Exactly solvable pieces for the mixed-spin (3/2, 1/2) Heisenberg model on the pendant-spin Shastry–Sutherland lattice, J = (1/2, 1, 1/2)

Spins 3/2 (A sites) and 1/2 (B sites) sit on the infinite Shastry–Sutherland lattice with one extra site hanging from every site. Its 2D cell has eight sites (A1 to A4, B1 to B4), and A2(−1,0) is A2 shifted by (−1,0) cells. Each cell's 14 bonds form three symmetry classes:
class 1, J₁ = 1/2: A1–A2, A1–A2(−1,0), A1–A4, A1–A4(0,1), A2–A3, A2–A3(0,1), A3–A4, A3–A4(1,0) (making a connected net)
class 2, J₂ = 1: A1–A3(−1,1), A2–A4 (making dimers)
class 3, J₃ = 1/2: A1–B4, A2–B3, A3–B1, A4–B2 (to the pendant sites, making dimers)
H = Σ J Sᵢ·Sⱼ counts each bond once, with ħ = 1. Bound the ground-state energy per site, e.

Decimal bounds are rounded outwards (lower ones down, upper ones up). Gaps and percentages come from the printed numbers.

Let cₖ be the mean of ⟨S·S⟩ over class k. The classes have 1, 1/4 and 1/2 bonds per site, so e = (1/2)c₁ + (1/4)c₂ + (1/4)c₃. An operator inequality on a small piece, averaged over its symmetry copies, constrains c₁, c₂ and c₃ in any state. Minimizing e under such constraints gives a lower bound. A piece's sites are numbered as listed, and a sum of spins shares its letter with its quantum number.

Single bonds allow −15/4 ≤ c₁, c₂ ≤ 9/4 for spins 3/2 and 3/2 and −5/4 ≤ c₃ ≤ 3/4 for spins 1/2 and 3/2, so e ≥ −25/8, with the optimum c = (−15/4, −15/4, −5/4).

Stars.
(a) On the four-arm star {A1, B4, A2, A4, A3(−1,1)}, K = S₂+S₃+S₄+S₅ and T = S₁+K give S₁·K = (1/2)T(T+1) − (1/2)K(K+1) − 15/8, with minimum −9 at (K, T) = (5, 7/2) (next −15/2 at (4, 5/2), then −6 at (3, 3/2)). Its bonds 1–3, 1–4 (class 1), 1–5 (class 2) and 1–2 (class 3) give 2c₁ + c₂ + c₃ ≥ −9, which the last optimum's −25/2 violates.
By (a), e = (1/4)(2c₁ + c₂ + c₃) ≥ −9/4, now at c = (−9/4, −15/4, −3/4).

Simplices.
(b) On the triangle {A1, A2, A4}, T = S₁+S₂+S₃ gives S₁·S₂ + S₁·S₃ + S₂·S₃ = (1/2)T(T+1) − 45/8, with minimum −21/4 at T = 1/2 (next −15/4 at 3/2, then −5/4 at 5/2). Its bonds 1–2, 1–3 (class 1) and 2–3 (class 2) give 2c₁ + c₂ ≥ −21/4, which the last optimum's −33/4 violates.
By c₃ ≥ −5/4 and (b), e = (1/4)c₃ + (1/4)(2c₁ + c₂) ≥ −5/16 − 21/16 = −13/8, now at c = (−5/2, −1/4, −5/4).

Complete multipartite pieces.
(c) On the square {A1, A3, A2, A4} (opposite corners first), K = S₁+S₂, L = S₃+S₄ and T = K+L give K·L = (1/2)T(T+1) − (1/2)L(L+1) − (1/2)K(K+1), with minimum −12 at (K, L, T) = (3, 3, 0) (next −11 at (3, 3, 1)). Its four bonds of class 1 give 4c₁ ≥ −12, which the last optimum's −10 satisfies.
They gain nothing, as c = (−5/2, −1/4, −5/4) still satisfies the one inequality kept for these pieces.

Pieces with weighted inner bonds.
(d) On the braced square {A1, A3, A2, A4}, K = S₁+S₂, L = S₃+S₄ and T = K+L give K·L + 2S₃·S₄ = (1/2)T(T+1) + (1/2)L(L+1) − (1/2)K(K+1) − 15/2, with minimum −19/2 at (K, L, T) = (3, 1, 2) and (3, 2, 1) (next −17/2 at (2, 1, 1)). Its bonds 1–3, 1–4, 2–3, 2–4 (class 1) and 3–4 (class 2), counted with their weights, give 4c₁ + 2c₂ ≥ −19/2, which the last optimum's −21/2 violates.
By c₃ ≥ −5/4 and (d), e = (1/4)c₃ + (1/8)(4c₁ + 2c₂) ≥ −5/16 − 19/16 = −3/2, now at c = (−5/4, −9/4, −5/4).

Trial states give upper bounds.
Point the spins in a plane, with A1 at 0°, A2 at 120°, A3 at 0°, A4 at 240°, B1 at 180°, B2 at 60°, B3 at 300°, B4 at 180°, and turn them by 0° and 240° per cell along the two axes. Then c₁ = (9/4)cos 120°, c₂ = (9/4)cos 120° and c₃ = (3/4)cos 180°, so e ≤ −33/32 = −1.03125.
Put A3, A4, B3 and B4 down and A1, A2, B1 and B2 up in every cell. Then 4 of 8, 2 of 2 and 4 of 4 bonds are antiparallel, so c = (0, −9/4, −3/4) and e ≤ −3/4 = −0.75.
On each antiparallel bond of class 2 or 3, with i up and j down, now apply exp(−2iθ SˣᵢSʸⱼ), and write s = sin θ, u = cos θ. These gates commute, and a partner of spin S shortens a site's mean spin by u^(2S). Summing 2S over a site's partners gives m = 4 (A1, A2, A3, A4) and 3 (B1, B2, B3, B4). With g = uᵐ⁻¹, a gated bond's ⟨S·S⟩ is multiplied by gᵢgⱼ + s(gᵢ + gⱼ), and any other's by u^(2S) for each partner that its ends don't share:
  c₁ = 0
  c₂ = −(9/4)u⁶ − (9/2)su³
  c₃ = −(3/4)u⁵ − (3/4)su² − (3/4)su³
At s = 0.28, c ≈ (0, −2.8760, −0.9909) and e ≤ −0.9667.
Or isolate the bonds {A1, A3(−1,1)} and {A2, A4}, repeated in every cell, and leave the other four spins unpolarized. Rotation-averaged ground states make all other bonds vanish. So e ≤ (−2 × 15/4)/8 = −15/16 = −0.9375.

Each row keeps the pieces above it, except in the last column. Gaps run from the exact fractions above to the −33/32 of the coplanar state, relative to its magnitude.
pieces added | inequalities kept for these pieces (the strongest for each left side) | e ≥ | gap | e ≥ from these and single bonds
single bonds | 6 | −3.1250 | 203% | −3.1250
stars | 13 | −2.2500 | 118% | −2.2500
simplices | 1 | −1.6250 | 58% | −1.6250
complete multipartite pieces | 1 | −1.6250 | 58% | −2.7500
pieces with weighted inner bonds | 182 | −1.5000 | 45% | −1.5000
The last column also rests on:
  for complete multipartite pieces, e = (1/4)c₂ + (1/4)c₃ + (1/8)(4c₁) ≥ −15/16 − 5/16 − 3/2 = −11/4
Of the inequalities kept in all rows together, 193 aren't printed above, as no bound in the table needs them.

So −1.5000 ≤ e ≤ −1.0312. The coplanar state, with c = (−9/8, −9/8, −3/4), leaves slack 1/2 in c₃ ≥ −5/4 and 11/4 in (d). Multiplied by 1/4 and 1/8, that is 27% and 73% of the gap of 15/32. With e ≤ −33/32, the inequalities above force −3.000 ≤ c₁ ≤ 0.438; c₃ ≤ 0.625.